Extinction rate of a population with infection, one-way infection, coalescence and death by crowding

Each site of an infinite chain is empty (0) or holds a particle (1). Strings of adjacent sites change as follows:
1 → 0 at rate 1
10 → 11 and 01 → 11 at rate 0.5 each
10 → 11 at rate 0.5
11 → 10 and 11 → 01 at rate 0.75 each
111 → 101 at rate 1.5
Bound the gap α above the empty state: the supremum of the rates at which the mean particle number decays exponentially from every finite start.

Bounds are rounded outwards (lower ones down, upper ones up). The percentage width comes from the printed bounds.

Let [w] count the occurrences of a pattern w, with * for any site, and let a prime denote the expected rate of change. Empty sites can be eliminated, as in [10] = [1] − [11]. Then
[1]′ = 0.5[1] − 3[11] − 1.5[111]
[11]′ = 1.5[1] − 5[11] + 1.5[1*1] − 6[111]
[1*1]′ = 1.5[11] − 2[1*1] − 3[111] + 1.5[1**1] − 1.25[1*11] − 1.75[11*1] − 3[1111]
[111]′ = 1.5[11] + 1.5[1*1] − 10.5[111] + [1*11] + 0.5[11*1] − 6[1111]

Lower bounds. These equations need not close. It is enough to find a combination F, at least a multiple of the particle number, with F′ ≤ −γF in every finite configuration; then α ≥ γ.
- F = [1] has F′ = 0.5[1] − 3[11] − 1.5[111]. On the configurations 1, 11, 101, 111, 1001, 1011, 1101, 1111, −F′/F is −0.50, 1.00, −0.50, 2.00, −0.50, 0.50, 0.50, 2.50. In general −F′ + 0.5F = 3[11] + 1.5[111] ≥ 0, which does not show decay.
- F = 50[1] − 24[11] = 26[1] + 24[01] has F′ = −11[1] − 30[11] − 36[1*1] + 69[111]. On the configurations 1, 11, 101, 111, 1001, 1011, 1101, 1111, −F′/F is 0.22, 0.68, 0.58, 0.59, 0.22, 0.79, 0.79, 0.53. In general −F′ − 0.22F = 2.28[11] + 33[011] + 36[101] ≥ 0, so α ≥ 0.22.
- F = 100[1] − 63[11] − 15[1*1] + 24[111] = 46[1] + 30[01] + 15[001] + 9[010] has F′ = −44.5[1] + 28.5[11] − 28.5[1*1] + 21[111] − 22.5[1**1] + 42.75[1*11] + 38.25[11*1] − 99[1111]. On the configurations 1, 11, 101, 111, 1001, 1011, 1101, 1111, −F′/F is 0.45, 0.44, 0.64, 0.46, 0.56, 0.51, 0.53, 0.65. In general −F′ − 0.43F = 0.27[1] + 1.23[010] + 3.45[111] + 1.05[0011] + 15.75[0101] + 22.5[1001] + 19.2[1010] + 40.5[1111] ≥ 0, so α ≥ 0.43.

Upper bounds. Ending the process once its particles span more than 3 sites only speeds the decay. The shapes 1, 11, 101, 111 then have the generator G = [[−2.5,1.5,0,0], [3.5,−5,0,1.5], [2,0,−5,1.5], [0,3.5,4,−9]]. The vector f = (37, 42, 29, 32) has −Gf = (29.5, 32.5, 23, 25) ≤ 0.798f, so α ≤ 0.798. Widths 2, 4, 6, 9, 12 with f optimized give 1.14, 0.645, 0.537, 0.4982, 0.4911 (the last in 4 s).

An F with F′ ≥ −γF likewise gives α ≤ γ. Linear programs over the patterns up to each length, verified in integers, give:
length | α ≥ | α ≤ | seconds
1 | fails (≈ −0.50) | 4.00 | 0.2
2 | 0.227 | 1.14 | 0.2
3 | 0.445 | 0.736 | 0.2
4 | 0.4816 | 0.588 | 0.3
5 | 0.4878 | 0.537 | 0.4
6 | 0.4890 | 0.515 | 0.7
8 | 0.4894 | 0.4969 | 11

So 0.4894 ≤ α ≤ 0.4911, a width of 0.35% of the upper bound. Of the lengths tried, 2 is the first to prove exponential extinction.